A sum of squares for eight Majorana fermions with eight couplings

The γᵢ are Hermitian, with γᵢγⱼ + γⱼγᵢ = 2δᵢⱼ, and act on 16 states, of both fermion parities. A string is a Hermitian product such as iγ₁γ₂, and squares to 1. Enclose the lowest eigenvalue E₀ of
  (a) H = iγ₁γ₃ − iγ₁γ₄ − iγ₅γ₆ + 2γ₁γ₂γ₃γ₆ + 2γ₁γ₂γ₅γ₇ + γ₁γ₃γ₄γ₇ − 2γ₂γ₃γ₆γ₈ − 2γ₃γ₅γ₆γ₈
  (b) H = 3iγ₁γ₃ + 2iγ₁γ₄ + iγ₅γ₆ − 2γ₁γ₂γ₃γ₆ − 2γ₁γ₂γ₅γ₇ + γ₁γ₃γ₄γ₇ − γ₂γ₃γ₆γ₈ − 3γ₃γ₅γ₆γ₈

Bounds are rounded outwards (lower ones down, upper ones up). Unless stated otherwise, percentages come from the rounded numbers as printed.

(a) Giving each term its own lowest eigenvalue, E₀ ≥ −12. The aim is to write the energy as a constant plus squares A†A, whose means cannot be negative. Take
  A₁ = iγ₃γ₄ − 4γ₃γ₇ + 4γ₂γ₄γ₅γ₇ − 2iγ₁γ₂γ₄γ₆γ₇γ₈
    A₁†A₁ = 37 + 8iγ₄γ₇ + 32γ₂γ₃γ₄γ₅ − 16iγ₁γ₂γ₃γ₄γ₆γ₈
  A₂ = 2iγ₂γ₅ − 4γ₃γ₇ + 9γ₁γ₂γ₃γ₅ − 2γ₂γ₄γ₅γ₇ + 4γ₁γ₂γ₆γ₈ + 3γ₁γ₅γ₆γ₈ + 2iγ₃γ₅γ₆γ₇
    A₂†A₂ = 134 + 36iγ₁γ₃ − 8iγ₄γ₇ + 8γ₂γ₃γ₆γ₇ + 72γ₁γ₂γ₅γ₇ − 16γ₂γ₃γ₄γ₅ − 16iγ₅γ₆ + 36γ₁γ₃γ₄γ₇ − 72γ₃γ₅γ₆γ₈ − 54γ₂γ₃γ₆γ₈ + 16iγ₁γ₂γ₃γ₅γ₇γ₈
  A₃ = 8iγ₅γ₆ + 2γ₁γ₂γ₃γ₆ + 9iγ₁γ₂γ₃γ₅ − iγ₂γ₃γ₅γ₇ + 2iγ₁γ₅γ₆γ₈ + 4γ₂γ₃γ₄γ₅ − 2γ₁γ₂γ₃γ₆γ₇γ₈
    A₃†A₃ = 174 + 144γ₁γ₂γ₃γ₆ − 16γ₂γ₃γ₆γ₇ − 32iγ₁γ₂γ₃γ₅γ₇γ₈ − 36iγ₅γ₆ − 16γ₁γ₄γ₅γ₆ − 36γ₂γ₃γ₆γ₈ − 72iγ₁γ₄ + 8iγ₄γ₇ + 16iγ₁γ₂γ₃γ₄γ₆γ₈
Let W = A₁†A₁ + 2A₂†A₂ + A₃†A₃, and compare it with the energy term by term:
operator | coefficient in W | in 72H
iγ₁γ₃ | 2·36 = 72 | 72
iγ₁γ₄ | −72 | −72
iγ₅γ₆ | 2·(−16) − 36 = −68 | −72
γ₁γ₂γ₃γ₆ | 144 | 144
γ₁γ₂γ₅γ₇ | 2·72 = 144 | 144
γ₁γ₃γ₄γ₇ | 2·36 = 72 | 72
γ₂γ₃γ₆γ₈ | 2·(−54) − 36 = −144 | −144
γ₃γ₅γ₆γ₈ | 2·(−72) = −144 | −144
iγ₄γ₇ | 8 + 2·(−8) + 8 = 0 | 0
γ₂γ₃γ₄γ₅ | 32 + 2·(−16) = 0 | 0
iγ₁γ₂γ₃γ₄γ₆γ₈ | −16 + 16 = 0 | 0
γ₂γ₃γ₆γ₇ | 2·8 − 16 = 0 | 0
iγ₁γ₂γ₃γ₅γ₇γ₈ | 2·16 − 32 = 0 | 0
γ₁γ₄γ₅γ₆ | −16 | 0
1 | 37 + 2·134 + 174 = 479 | 0
So 72H = W − 479 − 4iγ₅γ₆ + 16γ₁γ₄γ₅γ₆. As ⟨W⟩ ≥ 0 and no string's mean exceeds 1 in size, E₀ ≥ (−479 − 4 − 16)/72 = −499/72 ≥ −6.9306.

For an upper bound, start from the uniform mixture with γ₁γ₂γ₃γ₆ = γ₁γ₃γ₄γ₇ = γ₁γ₂γ₅γ₇ = −1. With c = cos θ and s = sin θ, U = exp(iθG/2) has U†PU = cP + i·sPG if P anticommutes with G. Apply U in turn for
  G = iγ₁γ₄γ₅γ₆γ₇γ₈, c₁ = 4/5, s₁ = −3/5
  G = γ₁γ₂γ₃γ₅, c₂ = 15/17, s₂ = −8/17
  G = iγ₁γ₈, c₃ = 12/13, s₃ = 5/13
Only products of the fixed strings have nonzero means in the starting state, so ⟨iγ₁γ₃⟩ = −s₁s₂s₃ = −24/221, ⟨iγ₁γ₄⟩ = −s₂c₃ = 96/221, ⟨iγ₅γ₆⟩ = −s₂ = 8/17, ⟨γ₁γ₂γ₃γ₆⟩ = −c₂c₃ = −180/221, ⟨γ₁γ₂γ₅γ₇⟩ = −c₁c₂c₃ = −144/221, ⟨γ₁γ₃γ₄γ₇⟩ = −c₁c₃ = −48/65, ⟨γ₂γ₃γ₆γ₈⟩ = c₂s₃ = 75/221, ⟨γ₃γ₅γ₆γ₈⟩ = −s₁c₃ = 36/65. This gives ⟨H⟩ = −24/221 − 96/221 − 8/17 + 2·(−180/221) + 2·(−144/221) − 48/65 − 2·(75/221) − 2·(36/65) = −110/17 ≤ −6.4705.

Hence −6.9306 ≤ E₀ ≤ −6.4705, a gap of 7.1% of the trial energy's depth below the spectrum's mean (at 0). Numerically (uncertified) E₀ ≈ −6.6708, so the lower bound has 56% of the slack. Of the unrounded lower bound's slack in the ground state, in shares rounded to add up, the squares in turn hold 29%, 23%, 22%, and the leftover terms 26%.

(b) Term by term, E₀ ≥ −15. Take
  A₁ = γ₁γ₂γ₅γ₇ + 4γ₂γ₅ − 3iγ₃γ₇ − 10iγ₁γ₂γ₃γ₅ + 2iγ₂γ₄γ₅γ₇ − 6iγ₁γ₂γ₆γ₈ − iγ₁γ₅γ₆γ₈ + γ₂γ₃γ₄γ₅
    A₁†A₁ = 168 − 16iγ₃γ₇ + 16iγ₁γ₄ + 38γ₁γ₃γ₄γ₇ + 80iγ₁γ₃ − 16iγ₄γ₇ − 60γ₁γ₂γ₅γ₇ + 12γ₂γ₃γ₄γ₅ − 120γ₃γ₅γ₆γ₈ − 20γ₂γ₃γ₆γ₈ + 12iγ₁γ₃γ₄γ₅γ₆γ₈ − 2iγ₁γ₂γ₃γ₄γ₆γ₈
  A₂ = 4 − 6γ₁γ₂γ₃γ₆ + 3γ₃γ₄ + 3iγ₃γ₇ + 5iγ₁γ₂γ₃γ₅ + 3iγ₁γ₅γ₆γ₈
    A₂†A₂ = 104 − 48γ₁γ₂γ₃γ₆ + 24iγ₃γ₇ − 36γ₁γ₂γ₄γ₆ + 60iγ₅γ₆ + 18iγ₄γ₇ − 18iγ₁γ₃γ₄γ₅γ₆γ₈ − 30γ₁γ₂γ₅γ₇ − 30γ₂γ₃γ₆γ₈
  A₃ = 4γ₁ + 4iγ₄ − 2γ₁γ₃γ₄ − 3γ₂γ₃γ₆
    A₃†A₃ = 45 + 32iγ₁γ₄ − 24γ₁γ₂γ₃γ₆ + 16iγ₁γ₃ + 12γ₁γ₂γ₄γ₆
Let W = 3A₁†A₁ + 2A₂†A₂ + 6A₃†A₃:
operator | in W | in 120H
iγ₁γ₃ | 3·80 + 6·16 = 336 | 360
iγ₁γ₄ | 3·16 + 6·32 = 240 | 240
iγ₅γ₆ | 2·60 = 120 | 120
γ₁γ₂γ₃γ₆ | 2·(−48) + 6·(−24) = −240 | −240
γ₁γ₂γ₅γ₇ | 3·(−60) + 2·(−30) = −240 | −240
γ₁γ₃γ₄γ₇ | 3·38 = 114 | 120
γ₂γ₃γ₆γ₈ | 3·(−20) + 2·(−30) = −120 | −120
γ₃γ₅γ₆γ₈ | 3·(−120) = −360 | −360
iγ₃γ₇ | 3·(−16) + 2·24 = 0 | 0
iγ₄γ₇ | 3·(−16) + 2·18 = −12 | 0
γ₂γ₃γ₄γ₅ | 3·12 = 36 | 0
iγ₁γ₃γ₄γ₅γ₆γ₈ | 3·12 + 2·(−18) = 0 | 0
iγ₁γ₂γ₃γ₄γ₆γ₈ | 3·(−2) = −6 | 0
γ₁γ₂γ₄γ₆ | 2·(−36) + 6·12 = 0 | 0
1 | 3·168 + 2·104 + 6·45 = 982 | 0
So 120H = W − 982 + 24iγ₁γ₃ + 6γ₁γ₃γ₄γ₇ + 12iγ₄γ₇ − 36γ₂γ₃γ₄γ₅ + 6iγ₁γ₂γ₃γ₄γ₆γ₈. Thus E₀ ≥ (−982 − 24 − 6 − 12 − 36 − 6)/120 = −533/60 ≥ −8.8834.

For an upper bound, start from the uniform mixture with γ₁γ₂γ₃γ₆ = γ₁γ₂γ₅γ₇ = 1, γ₁γ₃γ₄γ₇ = −1. Apply U in turn for
  G = γ₂γ₃γ₅γ₇, c₁ = 3/5, s₁ = −4/5
  G = iγ₁γ₄γ₅γ₆γ₇γ₈, c₂ = 4/5, s₂ = −3/5
  G = γ₁γ₂γ₃γ₅, c₃ = 4/5, s₃ = −3/5
  G = iγ₁γ₃γ₅γ₆γ₇γ₈, c₄ = 24/25, s₄ = −7/25
Then ⟨iγ₁γ₃⟩ = s₁c₂ = −16/25, ⟨iγ₁γ₄⟩ = c₁s₃c₄ + s₁s₂s₄ = −12/25, ⟨iγ₅γ₆⟩ = s₃ = −3/5, ⟨γ₁γ₂γ₃γ₆⟩ = c₃c₄ = 96/125, ⟨γ₁γ₂γ₅γ₇⟩ = c₁c₂c₃c₄ = 1152/3125, ⟨γ₁γ₃γ₄γ₇⟩ = −c₂c₄ = −96/125, ⟨γ₂γ₃γ₆γ₈⟩ = −c₁c₂c₃s₄ = 336/3125, ⟨γ₃γ₅γ₆γ₈⟩ = −s₂ = 3/5. This gives ⟨H⟩ = 3·(−16/25) + 2·(−12/25) − 3/5 − 2·(96/125) − 2·(1152/3125) − 96/125 − 336/3125 − 3·(3/5) = −8.4288.

Hence −8.8834 ≤ E₀ ≤ −8.4288, a gap of 5.4% of the trial energy's depth below the spectrum's mean (at 0). Numerically E₀ ≈ −8.4640, so the lower bound has 92% of the slack. The squares hold 2%, 12%, 7%, and the leftover terms 79%.